Consistent marginals for the spin-(1, ½) XXZ sawtooth chain with single-ion anisotropy

Each cell n ∈ ℤ has spins aₙ and bₙ of lengths 1 and ½ (ħ = 1), and

H = Σₙ [aˣₙbˣₙ + aʸₙbʸₙ + bˣₙaˣₙ₊₁ + bʸₙaʸₙ₊₁ + 0.5 (aᶻₙbᶻₙ + bᶻₙaᶻₙ₊₁) + 2 (aˣₙaˣₙ₊₁ + aʸₙaʸₙ₊₁) + aᶻₙaᶻₙ₊₁ + (aᶻₙ)²].

Bound the ground-state energy per cell, e, by requiring a cluster's density matrix to look translation invariant.

Gaps and percentages come from the printed, rounded numbers, unless stated otherwise.

On the consecutive sites a₁, b₁, a₂, b₂, a₃ (written a₁…a₃), sharing each term equally among its copies gives

K = (1/2) (aˣ₁bˣ₁ + aʸ₁bʸ₁ + aˣ₂bˣ₂ + aʸ₂bʸ₂ + bˣ₁aˣ₂ + bʸ₁aʸ₂ + bˣ₂aˣ₃ + bʸ₂aʸ₃ + aᶻ₁aᶻ₂ + aᶻ₂aᶻ₃) + (1/4) (aᶻ₁bᶻ₁ + aᶻ₂bᶻ₂ + bᶻ₁aᶻ₂ + bᶻ₂aᶻ₃) + aˣ₁aˣ₂ + aʸ₁aʸ₂ + aˣ₂aˣ₃ + aʸ₂aʸ₃ + (1/3) [(aᶻ₁)² + (aᶻ₂)² + (aᶻ₃)²],

whose translates add up to H. The lowest sectors of K begin at −2.3803 for total Sᶻ = 0 (26 states), −2.325 for ±1 (22) and −1.824 for ±2 (13). So e ≥ −2.381 (bounds are verified and rounded outwards). Averaged over translations, the true state has the same reduced density matrix (marginal) on a₁b₁a₂ and a₂b₂a₃, and minimizing ⟨K⟩ under that condition raises the bound to −2.262. To see what matters, each row below requires one more operator to have the same mean on all its copies in the cluster. Each was picked for its gain and simplicity, from up to 13 tried at that step.

operator | copies' means in the previous optimal density matrix | e ≥ | part of the full gain so far | lost if only this row is dropped (from unrounded values)
{bₙ·aₙ, aₙ·aₙ₊₁} (anticommutator) | 1.66, −1.17 | −2.330 | 43% | 2%
(aᶻₙ)² | 0.37, 0.50, 0.37 | −2.273 | 91% | 49%
bᶻₙaᶻₙ₊₁ | 0.002, −0.063 | −2.266 | 97% | 0.3%
aˣₙbˣₙ + aʸₙbʸₙ | −0.034, −0.064 | −2.265 | 97% | 0.6%
{aₙ·aₙ₊₁, aₙ₊₁·bₙ} (anticommutator) | 0.054, 0.096 | −2.265 | 97% | 0.6%
bˣₙaˣₙ₊₁ + bʸₙaʸₙ₊₁ | −0.037, −0.021 | −2.264 | 98% | 0.7%
(aᶻₙ)²bˣₙaˣₙ₊₁ + (aᶻₙ)²bʸₙaʸₙ₊₁ | −0.005, −0.017 | −2.264 | 98% | 0.5%

The multipliers of these conditions add terms that cancel between translates. Rounded, they give the certificate

K′ = 0.56 (aˣ₁bˣ₁ + aʸ₁bʸ₁) + 0.44 (aˣ₂bˣ₂ + aʸ₂bʸ₂) + 0.42 (bˣ₁aˣ₂ + bʸ₁aʸ₂) + 0.58 (bˣ₂aˣ₃ + bʸ₂aʸ₃) + 0.25 aᶻ₁bᶻ₁ + 0.25 aᶻ₂bᶻ₂ + 0.28 bᶻ₁aᶻ₂ + 0.22 bᶻ₂aᶻ₃ + aˣ₁aˣ₂ + aʸ₁aʸ₂ + aˣ₂aˣ₃ + aʸ₂aʸ₃ + 0.5 aᶻ₁aᶻ₂ + 0.5 aᶻ₂aᶻ₃ − 0.08 (aᶻ₁)² + 1.16 (aᶻ₂)² − 0.08 (aᶻ₃)² + 0.06 {b₁·a₁, a₁·a₂} − 0.06 {b₂·a₂, a₂·a₃} − 0.02 {a₁·a₂, a₂·b₁} + 0.02 {a₂·a₃, a₃·b₂} + 0.1 [(aᶻ₁)²bˣ₁aˣ₂ + (aᶻ₁)²bʸ₁aʸ₂] − 0.1 [(aᶻ₂)²bˣ₂aˣ₃ + (aᶻ₂)²bʸ₂aʸ₃].

The lowest sectors of K′ begin at −2.263 for total Sᶻ = 0, −2.264 for ±1 and −2.055 for ±2. So e ≥ −2.264. The full −2.262 uses all the conditions, in a separate certificate.

Matrix-product states of bond dimension χ give e ≤ −1.957 (χ = 2), −2.008 (χ = 4), −2.020 (χ = 8) and −2.022 (χ = 16 to 32). The best product state found has −1.594, so the correlation energy is about 0.428. The table's three lower bounds impose no condition, equal means for the terms of H, and equal marginals. The gap from the third to −2.022 is given relative to the correlation energy.

best cluster tried of each length | states | no condition | terms of H | marginals | gap | time
a₁b₁a₂ | 18 | −2.838 | −2.838 | −2.838 | 191% | 0.05 s
a₁…b₂ | 36 | −3.118 | −2.838 | −2.838 | 191% | 0.07 s
a₁…a₃ | 108 | −2.381 | −2.268 | −2.262 | 56% | 0.1 s
a₁…b₃ | 216 | −2.574 | −2.268 | −2.253 | 54% | 0.2 s
a₁…a₄ | 648 | −2.261 | −2.173 | −2.170 | 35% | 2 s

Hence −2.170 ≤ e ≤ −2.022. The lower bound comes from the marginals on a₁…a₄, by a separate certificate that is not printed. On a₁…a₄, operators outside H close 2% of the gap left at −2.173.

uncertified mean (a selection) | optimum on 5 spins | on 7 | trial state
aˣₙbˣₙ + aʸₙbʸₙ | −0.045 | −0.055 | −0.058
bˣₙaˣₙ₊₁ + bʸₙaʸₙ₊₁ | −0.045 | −0.055 | −0.058
aᶻₙbᶻₙ | −0.024 | −0.028 | −0.037
bᶻₙaᶻₙ₊₁ | −0.024 | −0.028 | −0.037
aˣₙaˣₙ₊₁ + aʸₙaʸₙ₊₁ | −1.183 | −1.130 | −1.070
aᶻₙaᶻₙ₊₁ | −0.214 | −0.232 | −0.187
(aᶻₙ)² | 0.434 | 0.461 | 0.458
{bₙ·aₙ, aₙ·aₙ₊₁} | 0.069 | 0.070 | 0.060

The optimum has entropy 1.90 bits on a₁…a₃ but 2.47 on a₁b₁a₂, a drop that no translation-invariant state can have. On a₁…a₄ the drop is 2.4 bits.

With coefficient g on O = (aᶻₙ)², equal marginals within a₁…b₃ and freshly optimized trial states with χ ≤ 16 give:

g | e ≥ | e ≤ | product state | gap | ⟨O⟩ at the optimum | in the trial state
0.25 | −2.596 | −2.388 | −1.939 | 46% | 0.482 | 0.521
0.5 | −2.478 | −2.260 | −1.820 | 50% | 0.466 | 0.500
1 | −2.253 | −2.022 | −1.594 | 54% | 0.432 | 0.458
1.5 | −2.046 | −1.803 | −1.383 | 58% | 0.397 | 0.419
2 | −1.856 | −1.603 | −1.188 | 61% | 0.361 | 0.378